Weighted Anderson clusters for the spin-½ Heisenberg two-leg ladder with ring exchange

Each cell n ∈ ℤ has spins aₙ and bₙ of length ½ (ħ = 1), and

H = Σₙ [aₙ·aₙ₊₁ + bₙ·bₙ₊₁ + 0.5 aₙ·bₙ + 0.1 R(aₙ, bₙ, bₙ₊₁, aₙ₊₁)],

where R is the cyclic permutation of four spins plus its inverse. Bound the ground-state energy per cell, e, by sharing each coupling among its copies in a finite cluster, equally and then optimally.

Gaps come from the printed, rounded bounds.

If the translates of K add up to H, then e is at least K's lowest level. All bounds are verified and rounded outwards. On the consecutive sites a₁, b₁, a₂, b₂ (written a₁…b₂), equal shares give

K = a₁·a₂ + b₁·b₂ + (1/4) (a₁·b₁ + a₂·b₂) + (1/10) R(a₁, b₁, b₂, a₂).

For total spin 0, with a₁ + b₁ of length 0 or 1, the matrix is [[−11/40, −2√3/5], [−2√3/5, −39/40]]. The sectors of K begin at −(25 + 2√241)/40 ≈ −1.4012 for total spin 0 (2 multiplets), −0.825 for 1 (3) and 0.825 for 2 (1). So e ≥ −1.402.

On a₁…a₃, equal shares give

K = (1/2) (a₁·a₂ + a₂·a₃) + b₁·b₂ + (1/4) (a₁·b₁ + a₂·b₂) + (1/10) R(a₁, b₁, b₂, a₂).

The sectors of K begin at −1.2443 for total spin ½ (5 multiplets), −0.714 for 3/2 (4) and 0.825 for 5/2 (1). So e ≥ −1.245.

The lowest multiplet has ⟨a₁·a₂⟩ = −0.26 and ⟨a₂·a₃⟩ = −0.67; ⟨a₁·b₁⟩ = −0.101 and ⟨a₂·b₂⟩ = −0.068. To first order, moving part of a positive coupling to a copy with a higher mean raises the level. Optimizing and rounding gives

K = 0.6 a₁·a₂ + 0.4 a₂·a₃ + b₁·b₂ + 0.2 a₁·b₁ + 0.3 a₂·b₂ + 0.1 R(a₁, b₁, b₂, a₂).

The sectors of K begin at −1.2173 for total spin ½, −0.732 for 3/2 and 0.825 for 5/2. So e ≥ −1.218. This cluster's −1.217 in the table below uses the shares before rounding.

Matrix-product states of bond dimension χ give e ≤ −0.778 (χ = 2), −0.916 (χ = 4), −0.935 (χ = 8), −0.939 (χ = 16) and −0.940 (χ = 32 to 48). For 12 of the 21 clusters tried, picked by their results, the table has the lower bound with equal shares, that level's total spin, and the bound with optimized shares. A gap is the distance to −0.940 as a fraction of that bound's depth below the infinite-temperature energy of 0.025.

cluster | spins | states | equal shares | total spin | gap | optimized | gap | time
a₁…b₂ | 4 | 16 | −1.402 | 0 | 48% | −1.402 | 48% | 0.01 s
a₁…a₃ | 5 | 32 | −1.245 | ½ | 32% | −1.217 | 29% | 0.01 s
b₁…a₄ | 6 | 64 | −1.066 | 1 | 13% | −1.046 | 11% | 0.02 s
a₁…a₄ | 7 | 128 | −1.077 | ½ | 14% | −1.034 | 9.7% | 0.03 s
a₁…b₄ | 8 | 256 | −1.066 | 0 | 13% | −1.019 | 8.2% | 0.1 s
a₁…a₅ | 9 | 512 | −1.047 | ½ | 11% | −0.999 | 6.1% | 0.2 s
b₁…a₆ | 10 | 1024 | −1.021 | 1 | 8.4% | −0.982 | 4.4% | 0.4 s
a₁…a₆ | 11 | 2048 | −1.021 | ½ | 8.4% | −0.977 | 3.8% | 0.6 s
a₁…b₆ | 12 | 4096 | −1.013 | 0 | 7.6% | −0.973 | 3.4% | 4 s
b₁…a₇ | 12 | 4096 | −1.046 | 0 | 11% | −0.977 | 3.8% | 3 s
a₁…a₇ | 13 | 8192 | −1.008 | ½ | 7.0% | −0.967 | 2.8% | 4 s
b₁…a₈ | 14 | 16384 | −1.001 | 1 | 6.3% | −0.962 | 2.3% | 7 s

So −0.962 ≤ e ≤ −0.940. The lower bound comes from the row b₁…a₈, by a separate certificate that is not printed. Optimized, a₁…a₅ already beats the −1.001 of 14 spins with equal shares. On a₁…a₆ optimizing gains 0.044. With the rest kept equal, reweighting aₙ·aₙ₊₁ and bₙ·bₙ₊₁ alone recovers 62% of the unrounded gain; aₙ·bₙ alone, 10%; R(aₙ, bₙ, bₙ₊₁, aₙ₊₁) alone, 7% (separate gains need not add up).

On b₁…a₈, the rounded shares below, listed from left to right, prove e ≥ −0.966. This cluster's −0.962 in the table above uses the shares before rounding. At the optimum, some state of the lowest level gives all copies of a term one mean. The means are uncertified.

term | copies' means at equal shares | new shares | common mean at the optimum | trial state
aₙ·aₙ₊₁ | −0.56, −0.34, −0.41, −0.47, −0.28, −0.63 | 0.09, 0.2, 0.28, 0.24, 0.15, 0.04 | −0.432 | −0.421
bₙ·bₙ₊₁ | −0.63, −0.28, −0.47, −0.41, −0.34, −0.56 | 0.04, 0.15, 0.24, 0.28, 0.2, 0.09 | −0.432 | −0.421
aₙ·bₙ | −0.17, −0.18, −0.19, −0.19, −0.18, −0.17 | 0.02, 0.09, 0.14, 0.14, 0.09, 0.02 | −0.191 | −0.200
R(aₙ, bₙ, bₙ₊₁, aₙ₊₁) | −0.13, −0.12, −0.10, −0.12, −0.13 | 0.01, 0.03, 0.02, 0.03, 0.01 | −0.012 | 0.022

Periodic rings have the uncertified energies per cell −0.9723 for 6 cells (below [−0.962, −0.940]), −0.8862 for 7 (above) and −0.9577 for 8 (inside).

With coupling J on R(aₙ, bₙ, bₙ₊₁, aₙ₊₁), the cluster a₁…a₃ has these rounded best shares. The upper bounds use χ ≤ 16.

J | equal-share bound | shares of aₙ·aₙ₊₁ | aₙ·bₙ | e ≥ | e ≤
0.05 | −1.251 | 0.55, 0.45 | 0.2, 0.3 | −1.244 | −0.947
0.15 | −1.265 | 0.7, 0.3 | 0.2, 0.3 | −1.200 | −0.943
0.2 | −1.308 | 0.75, 0.25 | 0.25, 0.25 | −1.198 | −0.959
0.3 | −1.436 | 0.9, 0.1 | 0.2, 0.3 | −1.251 | −1.022